Is there a gap in a four-state chain with the moves 01 ↔ 10, 11 ↔ 20 and 13 ↔ 22?

Each site of an infinite chain has the states |0⟩, |1⟩, |2⟩, |3⟩, and H = Σhᵢ, where hᵢ acts on 2 consecutive sites as P₁ + P₂ + 3P₃ + 2P₄, with orthogonal projectors on
P₁: 3|01⟩ − 2|10⟩
P₂: 3|11⟩ − 2|20⟩
P₃: 2|13⟩ − |22⟩
P₄: the span of |02⟩, |03⟩, |30⟩
Bound Δ, the infimum of the positive spectrum over all finite defects and domain walls between zero-energy states.

All bounds are rounded outwards (lower ones down, upper ones up). The percentage width comes from the printed bounds, as does the percentage after “at least”, which is rounded down.

The moves conserve the count N(1) + 2N(2) + 3N(3). Up to period 3, the repeating patterns on which no term acts are 0, 3, 12, 23, 123 and 233.

Upper bounds. H maps a finite defect in such patterns only to other shapes and positions of it, and any positive level among these is at least Δ (z is the Bloch phase per step, tried at ±1). A search of hundreds of defects for low levels gave these examples:
- …333 1 333… and …333 22 333… form a closed class, which stays in place. On it 5H = [[12,−6], [−6,3]]. Here there is 1 zero mode, and the next level is 3.
- …000 333… cannot move. On it H = 2.
- …000 1 000… only hops, in steps of 1. On it 13H = 13 − 6z − 6z⁻¹. At z = 1 this is 1/13.
- …312312 000… reaches more than 1000 shapes. Keeping 3, 10, 40, 200, 1000 of them, always adding the narrowest neighbour (widths up to 3, 4, 6, 10, 18), and minimizing ⟨H²⟩/⟨H⟩, which ignores zero modes, gives Δ ≤ 0.306, 0.184, 0.0886, 0.00983, 0.00731.

On 3 sites, h₁+h₂ splits the strings on which it acts into connected classes. Those with the lowest nonzero levels are:
001 010 100: [[9,−6,0], [−6,13,−6], [0,−6,4]]/13, eigenvalues 0, 7/13, 19/13
011 020 101 110 200: [[18,−6,−6,0,0], [−6,30,0,0,0], [−6,0,13,−6,0], [0,0,−6,13,−6], [0,0,0,−6,4]]/13, eigenvalues 0.0142, 0.546, 1.21, 1.70, …
012 102 (and 1 more with this spectrum): [[9,−6], [−6,30]]/13, characteristic polynomial 13x² − 39x + 18, eigenvalues (39 − 3√65)/26, (39 + 3√65)/26
111 120 201 210: [[18,−6,−6,0], [−6,4,0,0], [−6,0,13,−6], [0,0,−6,4]]/13, characteristic polynomial x(x − 1)(13x² − 26x + 4), eigenvalues 0, (13 − 3√13)/13, 1, (13 + 3√13)/13
113 122 203: [[201,−78,−30], [−78,39,0], [−30,0,150]]/65, characteristic polynomial 65x³ − 390x² + 567x − 54, eigenvalues 0.102, 2.19, 3.71
130 211 220: [[286,0,−78], [0,45,−30], [−78,−30,59]]/65, characteristic polynomial 65x³ − 390x² + 391x − 54, eigenvalues 0.164, 1.06, 4.78
301 310: [[35,−6], [−6,4]]/13, characteristic polynomial 13x² − 39x + 8, eigenvalues (39 − √1105)/26, (39 + √1105)/26
311 320: [[9,−6], [−6,4]]/13, eigenvalues 0, 1

Lower bounds. Let εₘ be the least nonzero level of m consecutive terms with open ends. Terms more than 1 apart commute, so their products are ≥ 0, and ‖h‖ ≤ 3. Squaring the block and adding its translates, as Knabe did, then gives Δ ≥ (mεₘ − 3)/(m − 1), which no length below makes positive. More flexibly, a semidefinite program makes Σᵢⱼhᵢhⱼ/(m − |i − j|) − γΣhᵢ/m + Y⊗1 − 1⊗Y ≥ 0 on the block, where Y acts on the excited states of m − 1 terms, within each class of strings that they connect. Over all translates Y cancels and only distant products are missing, so H² ≥ γH and Δ ≥ γ.
m | largest matrix | εₘ ≥ | in the class of | unknowns in Y | γ | seconds
2 | 5 | 0.0141 | 011 | 6 | fails (≈ −1.2) | 0.03
3 | 12 | 0.00523 | 0111 | 71 | fails (≈ −0.076) | 0.09
4 | 33 | 0.00547 | 30111 | 542 | none | 0.5
5 | 93 | 0.00547 | 230111 | 3904 | 0.00568 | 15

What mattered at m = 5. Each version of that inequality is limited by a worst block state (uncertified), whose products at distance 0, 1, … add up to about the best γ, in units of its energy. With Y = 0 it has ≈0, ≈0, 2, 41, 57% of its energy on successive terms (averaged over degenerate states), whereas Y forces equal shares.
version | % of its energy in the leading parts of h | products by distance | γ
Y = 0 | P₄: 52, P₃: 43, P₂: 5 | 2.379, −2.806, 0.008, ≈0, ≈0 | none
no products beyond distance 1 | P₂: 38, P₄: 29, P₃: 26, P₁: 7 | 1.813, −2.118 | none
full | P₁: 69, P₂: 26, P₄: 5, the rest: <1 | 1.0502, −1.2190, 0.1563, 0.0163, 0.0019 | 0.00568

So 0.00568 ≤ Δ ≤ 0.00731, a width of 22% of the upper bound. The level ε₅ ≤ 0.00548, with ≈0, 2, 15, 52, 31% of its energy on successive terms (averaged over its degenerate states), lies at least 3.5% below Δ: the ends put it inside the bulk gap.